Ranking four arrangements of He₃⁴⁺ at R = 0.8 bohr

Two electrons move in the continuum around fixed charges Z = 2, 2 and 2. In atomic units Ĥ is the sum of h = −∇²/2 − ΣZ/r for each electron and the Coulomb energies among the electrons and among the centres. With R = 0.8, the shapes are:
(a) He(1), He(2) and He(3) lie on a line in that order, with spacing R (D∞h)
(b) He(1) and He(3) are each a distance R from He(2), at an angle of 90° (C2v, in the yz plane)
(c) He(1) and He(3) are each a distance R from He(2), at an angle of 120° (C2v, in the yz plane)
(d) He(1), He(2) and He(3) form an equilateral triangle of side R (D3h)
How are their lowest singlets and triplets ordered?

Bounds are rounded outwards (lower ones down, upper ones up). Widths come from the printed bounds.

Each shape's own Coulomb energy, and certified bounds on its lowest one-electron levels, are:

shape | centres' energy | lower bounds on the levels of h
(a) | 2·4/0.8 + 4/1.6 = 12.5 | 1σg −6.947, 1σu −5.021, 1πu −3.215
(b) | 2·4/0.8 + 4/1.131 ≈ 13.54 | 1a₁ −7.368, 1b₂ −4.863, 2a₁ −4.103
(c) | 2·4/0.8 + 4/1.3856 ≈ 12.887 | 1a₁ −7.114, 1b₂ −4.972, 2a₁ −3.728
(d) | 3·4/0.8 = 15 | 1a₁′ −7.862, 1e′ −4.576, 1a₂″ −3.532

The electrons' repulsion is positive, so filling those levels gives a lower bound, called bare. Bazley's bound restores part of the repulsion, by the Cauchy–Schwarz inequality 1/r₁₂ ≥ (Q r₁₂ Q)⁻¹ on a set Q of orbital pairs. Correlated Gaussians give the upper bound. If that lies below Bazley's bound ρ on the next level of the same symmetry (or a later one, if several are treated together), their residual, weighted by the inverse kinetic energy, gives a third lower bound (Temple and Lehmann). The lowest singlet has no node and so is totally symmetric, while for other spins the lower bounds are taken over every symmetry and Gaussians are tried in the likeliest. The leading configurations' weights are uncertified. Energies below include the centres' own, unrounded. Each enclosure's width is divided by the difference between the table's highest and lowest upper bounds, and braces group overlapping enclosures.

singlet | lowest found | bare | Bazley | best enclosure | width
(a) | ¹Σg⁺ (1σg)² 97% | −1.394 | −0.096 | [−0.03245113, −0.03244715] | 0.00049%
(b) | ¹A₁ (1a₁)² 98% | −1.201 | 0.148 | [0.2217249, 0.2217360] | 0.0014%
(c) | ¹A₁ (1a₁)² 98% | −1.342 | −0.023 | [0.04710549, 0.04711359] | 0.0010%
(d) | ¹A₁′ (1a₁′)² 98% | −0.724 | 0.705 | [0.77986430, 0.77986747] | 0.00039%

So (a) < (c) < (b) < (d), with (a) the lowest of these by at least 0.07955264. Of 6 comparisons with the upper bounds, the bare bounds settle 0, Bazley's 6 and the best 6. Without the centres' energy the order is (d) < (b) < (c) < (a).

triplet | lowest found | bare | Bazley | best enclosure | width
(a) | ³Σu⁺ 1σg 1σu over 99% | 0.532 | 1.352 | [1.36232786, 1.36233240] | 0.00021%
(b) | ³B₂ 1a₁ 1b₂ over 99% | 1.304 | 2.191 | [2.2138806, 2.2138965] | 0.00074%
(c) | ³B₂ 1a₁ 1b₂ over 99% | 0.800 | 1.649 | [1.6661551, 1.6661668] | 0.00054%
(d) | ³E′ 1a₁′ 1e′ 99% | 2.562 | 3.502 | [3.518422, 3.518531] | 0.0051%

So (a) < (c) < (b) < (d), with (a) the lowest of these by at least 0.30382270. Of 6 comparisons with the upper bounds, the bare bounds settle 3, Bazley's 6 and the best 6. Without the centres' energy the order is (d) < (b) < (c) < (a).